The dipole moment μ_z of BSi⁺ from density matrices under an energy cap

BSi⁺ has a bond of 2.52 Å, with z pointing from B to Si. Ĥ is the Coulomb Hamiltonian of 6 electrons (12 more are frozen) in 8 orbitals: 5σ² 6σ² 7σ² of Hartree–Fock (RHF) in cc-pVTZ, and the 5 virtual combinations closest to the STO-3G space. Its rounded integrals define a finite-basis problem, not the continuum one. Energies are in mEh, with totals counted from E(RHF) = −313.128 Eh. The Fock levels are 5σ −858 (72% on Si), 6σ −708 (62% on B), 7σ −502 (52% on Si), 2π −153 (90% on Si), 3π −49 (90% on B) and 8σ 10 (61% on B). Percentages are uncertified weights of orbitals on atoms and, below, of vectors in excitations i → a of the RHF determinant (only the largest are listed).

ψ is the lowest of 328 ¹A₁ states (in C₂v), and A is the dipole moment μ_z, Σqz over all charges q, about the centre of nuclear charge (in D). Operators are projected on these states. Enclose ⟨A⟩ in ψ by semidefinite programs over the 352 elements of the one- and two-electron density matrices, given the electron number N, the spin S and an upper bound U on the energy. Bounds are rounded outwards. Widths are taken from the printed bounds; other table entries, intermediate steps and diagnostics use unrounded values.

The one-electron matrix of A has the rounded eigenvalues −6.3, −3.2 (×2), −0.003, 6.28, 8.93 (×2), 11.49, and the frozen electrons add −14.01. Filling the unrounded ones from either end with 3 pairs gives A₋ = −39.4 ≤ A ≤ A₊ = 44.7. Shell by shell, RHF gives −14.014 (frozen electrons) + 2×0.545 (5σ) + 2×3.524 (6σ) + 2×3.103 (7σ) ≈ 0.33. Every state has ⟨O†O⟩ ≥ 0 for O ~ aa (D), a†a† (Q) and a†a (G), and ⟨O†O + OO†⟩ ≥ 0 for aaa (T1) and a†aa (T2). For O ~ a†a that keep its spin and spatial symmetry, the eigenstate ψ also obeys 8 Brillouin equations ⟨[Ĥ, O]⟩ = 0 (B) and, being the lowest, stability, ⟨[O†, [Ĥ, O]]⟩ ≥ 0 (St). So ⟨A⟩ lies between the extremes of A over all density matrices that pass these tests and have ⟨Ĥ⟩ ≤ U; no gap is needed. With U = −82.69, from full CI, verified dual solutions give these intervals, whose widths are in units of 0.146, the distance from RHF's 0.328 to the uncertified true 0.474:
conditions | largest block | seconds | energy ≥ | ⟨A⟩ | width
D and occupations ≤ 2 | 16 | 0.25 | −1485 | [−23.2, 24.8] | 330
DQ | 16 | 0.29 | −1006 | [−14.2, 16.7] | 210
DQG | 24 | 0.59 | −101 | [−2.8, 3.3] | 42
DQG + B | 24 | 0.47 | −101 | [−1.5, 1.9] | 23
DQG + T1 + T2 | 160 | 12 | −83.23 | [−0.1, 1.0] | 7.5
DQG + T1 + T2 + B | 160 | 11 | −83.23 | [0.24, 0.68] | 3.0

B removes 44% of the DQG width. It cannot raise the energy bound, since the relaxed set is closed under orbital rotations. T1 and T2 take the distance from that bound to U from 18.31 to 0.54, for which a square-root law predicts a width of 6.1×√(0.54/18.31) ≈ 1.0; it is 1.1. Keeping occupations between 0 and 2, DQG + B gives [−4.1, 3.5] without D, [−2.4, 2.5] without Q and [−11.8, 14.0] without G.

On states of this N and S, with the squares O†O sorted by O's spin, the DQG certificates read, with rounded multipliers, A + 2.8 ⪰ 0.0832(U − Ĥ) + squares, whose mean in ψ includes 62% from singlet G, 14% from triplet G and 13% from singlet D; and 3.3 − A ⪰ 0.0858(U − Ĥ) + squares, whose mean in ψ includes 52% from singlet G, 17% from singlet D and 13% from singlet Q. DQG's extreme one-electron density matrices (uncertified) differ most in:
element | of A | at the minimum | in ψ | at the maximum
7σ–8σ | 5.13 | −0.122 | 0.009 | 0.214
6σ–7σ | 5.84 | −0.108 | −0.033 | 0.018
7σ | 3.1 | 1.614 | 1.912 | 1.702
2π (one orbital) | −1.92 | 0.191 | 0.042 | 0.126
The minimum has |⟨[Ĥ, O]⟩| = 190 for the rotation of 7σ into 8σ, and a violated doublet T2 condition, led by a†(8σ) a(7σ) a(8σ). The maximum has |⟨[Ĥ, O]⟩| = 200 for the rotation of 7σ into 8σ, and a violated doublet T2 condition, led by a†(7σ) a(5σ) a(8σ).

Looser caps give these intervals, beside the extremes over genuine states under the same cap:
cap U | all ¹A₁ states (uncertified) | DQG | DQG + B | DQG + B + St
none | – | [A₋, 44.7] | [−37.5, 42.7] | [−18.0, 21.1]
0 (RHF) | [−5.8, 6.8] | [−7.2, 7.4] | [−4.5, 4.6] | [−4.5, 4.6]
−77.1 (CISD) | [−1.2, 2.1] | [−3.3, 3.7] | [−1.8, 2.1] | [−1.8, 2.1]
−82.69 (full CI) | [0.40, 0.55] | [−2.8, 3.3] | [−1.5, 1.9] | [−1.5, 1.9]

Under the RHF cap, DQG + B gives a narrower interval than perfect knowledge of which density matrices belong to states would. With no cap, B and St leave 46% of DQG's interval, and B alone 95%. Every interval contains the RHF value, 0.328, so the direction of the correlation shift is not decided. ⟨A⟩ is positive, as DQG + T1 + T2 + B is the first to prove.